Sum-rule bounds on the frontier π polarizability of 1-cyanonaphthalene

1-Cyanonaphthalene, C₁₁H₇N, has the SMILES N#Cc1cccc2ccccc12, whose order numbers its heavy atoms. It is held planar, with these (y, z) in Å: N1 (−1.93, 3.48), C2 (−1.09, 2.67), C3 (−0.06, 1.67), C4 (1.27, 2.06), C5 (2.30, 1.10), C6 (1.99, −0.25), C7 (0.64, −0.69), C8 (0.30, −2.07), C9 (−1.01, −2.48), C10 (−2.05, −1.52), C11 (−1.76, −0.17), C12 (−0.42, 0.28). Hydrogens lie on the outer bisectors, with C–H = 1.09 Å. Ĥ is the Coulomb Hamiltonian of 8 of its 12 valence π electrons (72 electrons in all are frozen) in 8 orbitals: π₃² π₄² π₅² π₆² of Hartree–Fock (RHF) in 6-31G, and the lowest 4 of the 6 virtual π combinations closest to the STO-3G space. Its rounded integrals define a finite-basis problem, not the continuum one. Energies are in Eh, with totals counted from E(RHF) = −474.907 Eh. The Fock levels are π₃ −0.458 (21% on C5), π₄ −0.396 (15% each on C11 and C8), π₅ −0.340, π₆ −0.305, π₇ 0.123 (21% on C6), π₈ 0.189, π₉ 0.238 and π₁₀ 0.327. Percentages are uncertified weights of orbitals on atoms and, below, of vectors in excitations i → a of the RHF determinant (only the largest are listed).

ψ is the lowest of 1764 ¹A′ states (in Cs). An excited state n, at ω above it, has strength s = |⟨n|Z|ψ⟩|², where Z sums the electrons' coordinates. Bound α_zz = 2Σs/ω, and likewise α_yy, in atomic units, from the sums m_k = Σsωᵏ, which are expectation values in ψ, and a sharp floor under ω. Bounds are rounded outwards. Widths are taken from the printed bounds; other table entries, intermediate steps and diagnostics use unrounded values.

Z takes ψ into 1763 excited ¹A′ states, as 20% π₅ → π₇, 20% π₆ → π₈ and 19% π₆ → π₇. The lowest (51% π₅ → π₇) has ω ≥ Δ = 0.253. Both ψ and Δ come from an untimed diagonalization, and are then verified. The sums are m₀ = 10.1682, m₁ = 3.96719, m₂ = 1.64319 and m₃ = 0.747043. Putting every ω at Δ gives Unsöld's α_zz ≤ 2m₀/Δ = 20.336/0.253 ≈ 80.4. The mean is a₁ = m₁/m₀ = 0.39016, so by convexity α_zz ≥ 20.336/0.39016 ≈ 52.1. With the variance b₁² = m₂/m₀ − a₁² ≈ 0.00938, the worst case is a 2×2 matrix with elements a₁, b₁ and a* that has one level at Δ. That needs a* = 0.253 + 0.00938/(0.39016 − 0.253) ≈ 0.3214, so α_zz ≤ 20.336/(0.39016 − 0.00938/0.3214) ≈ 56.4. From m₃ the true element is a₂ ≈ 0.7208, and 20.336/(0.39016 − 0.00938/0.7208) ≈ 53.92 is a lower bound again. In general the sums through m_2k fix k Lanczos steps, and α_zz = 2m₀/(a₁ − b₁²/(a₂ − b₂²/…)). As the derivatives of 1/ω alternate in sign, this is too low when cut off after a_k (Gauss), and too high when closed by the a* that puts a pole at Δ (Radau):
k | a_k | b_k | a* | α_zz ≥ | ≤ | width/middle
1 | 0.3902 | 0.09684 | 0.3214 | 52.1 | 56.4 | 7.9%
2 | 0.7208 | 0.3175 | 0.5055 | 53.92 | 54.65 | 1.3%
3 | 0.9104 | 0.4083 | 0.6647 | 54.26 | 54.43 | 0.31%
4 | 1.203 | 0.4877 | 0.6949 | 54.336 | 54.377 | 0.075%
5 | 1.358 | 0.6204 | 0.8331 | 54.352 | 54.365 | 0.024%

The 5 steps take 15 ms. At k = 2, Gauss puts the rounded strengths 9.47 at 0.364 and 0.70 at 0.747, and Radau 1.65 at 0.253, 8.33 at 0.404 and 0.19 at 0.959. The uncertified spectrum's main lines are 1.29 at 0.286 (84% π₆ → π₇), 1.33 at 0.346 (31% π₄ → π₇) and 2.13 at 0.369 (40% π₆ → π₉). Radau's pole at Δ gives 24% of its bound, but the real level only 1.8% of α_zz. The upper side has 39% of the unrounded slack. The oscillator strengths sum to 2m₁ = 7.93, against 8 active electrons.

Y takes ψ into 1763 excited ¹A′ states, as 22% π₆ → π₈, 22% π₅ → π₇ and 16% π₄ → π₉. The lowest (51% π₅ → π₇) has ω ≥ Δ = 0.253. Here m₀ = 10.21, so α_yy ≤ 20.42/0.253 ≈ 80.8, and then:
k | a_k | b_k | a* | α_yy ≥ | ≤ | width/middle
1 | 0.3997 | 0.07657 | 0.2930 | 51.0 | 53.8 | 5.3%
2 | 0.6446 | 0.3000 | 0.5090 | 52.26 | 52.74 | 0.91%
3 | 0.9242 | 0.3908 | 0.6208 | 52.48 | 52.59 | 0.21%

By each table's last row, the difference α_zz − α_yy lies in [1.762, 1.885], and its sign is settled at k = 2. At a frequency ν < 0.253, 2/ω becomes 1/(ω − ν) + 1/(ω + ν). At k = 5, the ν² coefficient of α_zz lies in [425.8, 428.3], and α_zz(ν) in:
ν | k = 1 | k = 2 | k = 5
0.076 | [54.1, 59.9] | [56.3, 57.5] | [56.941, 56.973]
0.15 | [61.1, 74.4] | [64.6, 68.3] | [66.28, 66.52]
0.23 | [79.8, 193.7] | [88.7, 136.4] | [97.5, 107.9]